Weighted cluster bounds for the Hubbard model with exchange on the triangular lattice at n = 3/4

Spin-½ electrons move on an infinite two-dimensional lattice. The bond vectors, in the lattice basis, are (1,0), (0,1), (1,1). Each site has six bonds.

  H = Σ_bonds [−t T_ij + J S_i·S_j] + Σ_sites U d_i,

with T_ij = Σ_σ (c†_iσ c_jσ + h.c.), n_i = n_i↑ + n_i↓, d_i = n_i↑ n_i↓ and S_i the spin at i. Here t = 1, J = −1 and U = 5. There are n = 3/4 electrons per site, and e is the ground-state energy per site. How well do clusters of 2 to 8 sites bound e from below?

Bounds are rounded outwards (lower ones down, upper ones up), and levels are rounded down unless marked “about”. Unless stated otherwise, gaps and percentages come from the printed numbers.

Single bonds. Sharing each site's terms equally among its bonds writes H as a sum of two-site operators h.
  3 per cell: h = −T_12 − S_1·S_2 + (5/6)(d_1 + d_2). Its covalent and even ionic singlets form [[0.75, −2], [−2, 5/6]]. With N = 0 to 4 electrons the lowest levels are 0, −1, 19/24 − (1/24)√2305 ≥ −1.2088, −1/6 and 5/3.
A bond holds N = 3/2 on average, and the cheapest mixture has N = 1 and 2, with weights 1/2 and 1/2, so e ≥ 3 × [1/2 × (−1) + 1/2 × (−1.2088)] = −3.3132.

Upper bounds come from trial states. Uncorrelated sites, filled at random so as to minimize just the on-site terms, have energy 0. A Hartree–Fock state with no appreciable local spins and about equal densities on all sites gives e ≤ −1.2237. Separate strips holding 5/6 of the bonds, in matrix-product states of bond dimension 50, give e ≤ −1.0825. A gap is the distance from a lower bound to −1.2237, relative to the energy 1.2237 gained over the uncorrelated sites.

Anderson's clusters. Averaging a ground state over the lattice's symmetries keeps its energy and gives equivalent terms equal means. So if a cluster operator h has the same total coefficient, for each type of term, as one cell of H − μ Σ n_i, then e − 0.75μ = ⟨h⟩, which is at least the lowest level λ of h over all sectors of particle number and Sᶻ. Each bound has its own best μ, and a cluster's means refer to a mixture of the lowest states of h with the right density. The table gives the lower bound on e when each total is shared equally, and when the shares are optimized. Sites are named by position, so 10 is the site at (1,0).
row | sites | shape | bonds | largest sector | equal weights | optimized | gap | seconds
(a) | 00 01 11 | triangle | 3 | 9 | −2.6751 | −2.6751 | 119% | <0.1
(b) | 00 01 10 11 | two triangles | 5 | 36 | −2.2430 | −2.0961 | 71% | <0.1
(c) | 00 01 02 11 12 | three triangles | 7 | 100 | −2.0448 | −1.9536 | 60% | 0.2
(d) | 00 01 02 11 12 22 | four triangles | 9 | 400 | −1.9347 | −1.8676 | 53% | 0.4
(e) | 00 01 10 11 12 21 | four triangles | 9 | 400 | −1.9596 | −1.8407 | 50% | 0.7
(f) | 00 01 10 11 12 21 22 | six triangles | 12 | 1225 | −1.8244 | −1.6893 | 38% | 1
(g) | 00 01 02 10 11 12 21 22 | seven triangles | 14 | 4900 | −1.8758 | −1.6794 | 37% | 11
With equal weights (g) loses to some smaller cluster. Optimized, (f) with 7 sites beats every equal-weight row.

Number the sites as listed, from 1. Row (b) has bonds 12 13 14 24 34. Its optimized weights, at μ = 1.68, round to
  h = −2.36(T_12 + T_13 + T_24 + T_34)/4 − 0.64 T_14 − 1.68(S_1·S_2 + S_1·S_3 + S_2·S_4 + S_3·S_4)/4 − 1.32 S_1·S_4 + 3.93(d_1 + d_4)/2 + 1.07(d_2 + d_3)/2 − 1.48(n_1 + n_4)/2 − 0.2(n_2 + n_3)/2.
With 0, 1, 2, … electrons the lowest levels are about 0.00, −2.08, −3.358, −3.357, −3.353, −2.98, −2.15, −0.23, 1.64. The proved minimum gives e ≥ −3.3584 + 1.68 × 0.75 = −2.0984. A separate certificate, not shown, has less rounded coefficients, and its own minimum over all particle numbers gives −2.0961.

Row (d) has bonds 12 14 23 24 25 35 45 46 56. Its optimized weights, at μ = 1.47, round to
  h = −1.52(T_12 + T_14 + T_23 + T_35 + T_46 + T_56)/6 − 1.48(T_24 + T_25 + T_45)/3 − 1.12(S_1·S_2 + S_1·S_4 + S_2·S_3 + S_3·S_5 + S_4·S_6 + S_5·S_6)/6 − 1.88(S_2·S_4 + S_2·S_5 + S_4·S_5)/3 + 0.75(d_1 + d_3 + d_6)/3 + 4.25(d_2 + d_4 + d_5)/3 − 0.15(n_1 + n_3 + n_6)/3 − 1.32(n_2 + n_4 + n_5)/3.
The levels are about 0.00, −1.59, −2.62, −2.78, −2.970, −2.971, −2.971, −2.68, −2.28, −1.91, −1.13, 0.54, 2.06. The proved minimum gives e ≥ −2.9710 + 1.47 × 0.75 = −1.8685. A separate certificate with less rounded coefficients gives −1.8676.

Row (e) has bonds 12 13 14 24 25 34 36 45 46. Its optimized weights, at μ = 1.33, round to
  h = −0.35(T_12 + T_13)/2 − 0.53 T_14 − 1.01(T_24 + T_34)/2 − 0.24(T_25 + T_36)/2 − 0.87(T_45 + T_46)/2 − 0.25(S_1·S_2 + S_1·S_3)/2 − 0.56 S_1·S_4 − 1.2(S_2·S_4 + S_3·S_4)/2 − 0.33(S_2·S_5 + S_3·S_6)/2 − 0.66(S_4·S_5 + S_4·S_6)/2 + 0.54 d_1 + 1.14(d_2 + d_3)/2 + 2.84 d_4 + 0.48(d_5 + d_6)/2 − 0.18 n_1 − 0.37(n_2 + n_3)/2 − 0.66 n_4 − 0.12(n_5 + n_6)/2.
The levels are about 0.00, −1.62, −2.52, −2.72, −2.837, −2.840, −2.796, −2.64, −2.37, −1.91, −1.29, −0.29, 2.34. The proved minimum gives e ≥ −2.8403 + 1.33 × 0.75 = −1.8428. A separate certificate with less rounded coefficients gives −1.8407.

Row (f) has bonds 12 13 14 24 25 34 36 45 46 47 57 67. In its certificate, at μ = 1.07, h is the sum over rows of the coefficient times the average of the operators.
operators | equal share | mean at equal shares (uncertified) | optimized coefficient, rounded
T_ij, total −3:
  T_12, T_13, T_25, T_36, T_57, T_67 | 1/2 | 0.94 | −0.5
  T_14, T_24, T_34, T_45, T_46, T_47 | 1/2 | 0.75 | −2.5
d_i, total 5:
  d_1, d_2, d_3, d_5, d_6, d_7 | 6/7 | 0.09 | 1.95
  d_4 | 1/7 | 0.10 | 3.05
S_i·S_j, total −3:
  S_1·S_2, S_1·S_3, S_2·S_5, S_3·S_6, S_5·S_7, S_6·S_7 | 1/2 | −0.10 | −0.56
  S_1·S_4, S_2·S_4, S_3·S_4, S_4·S_5, S_4·S_6, S_4·S_7 | 1/2 | −0.06 | −2.44
n_i, total −1.07:
  n_1, n_2, n_3, n_5, n_6, n_7 | 6/7 | 0.76 | −0.43
  n_4 | 1/7 | 0.68 | −0.64
The levels are about 0.00, −1.48, −2.23, −2.36, −2.491, −2.492, −2.491, −2.42, −2.25, −2.04, −1.71, −1.35, −0.93, 0.07, 2.86. The proved minimum gives e ≥ −2.4920 + 1.07 × 0.75 = −1.6895. A separate certificate with less rounded coefficients gives −1.6893. Equal weights let ⟨T_12⟩ exceed ⟨T_14⟩ by 0.19, and the optimum brings both to about 0.75.

Reweighting (f) gains 0.1351, or 22% of its gap at equal weights. By the unrounded bounds of separate runs, reweighting only T_ij gives 50% of that gain, only S_i·S_j gives 7%, only n_i gives 2% and only d_i gives under 1%. Reweighting all but T_ij gives 9%, all but S_i·S_j gives 81%, all but n_i gives 81% and all but d_i gives 53%.

The gap 0.4656 of (f) splits among the terms of H by the difference of their uncertified means:
term | coefficient per site | mean in the bound | in the best trial state | part of the gap
T_ij | −3 | 0.7504 | 0.6865 | 0.192
d_i | 5 | 0.0795 | 0.1406 | 0.306
S_i·S_j | −3 | −0.0548 | −0.0442 | −0.032

Result: −1.6794 ≤ e ≤ −1.2237, a gap of 37%. The lower bound comes from row (g), by a separate certificate that is not shown.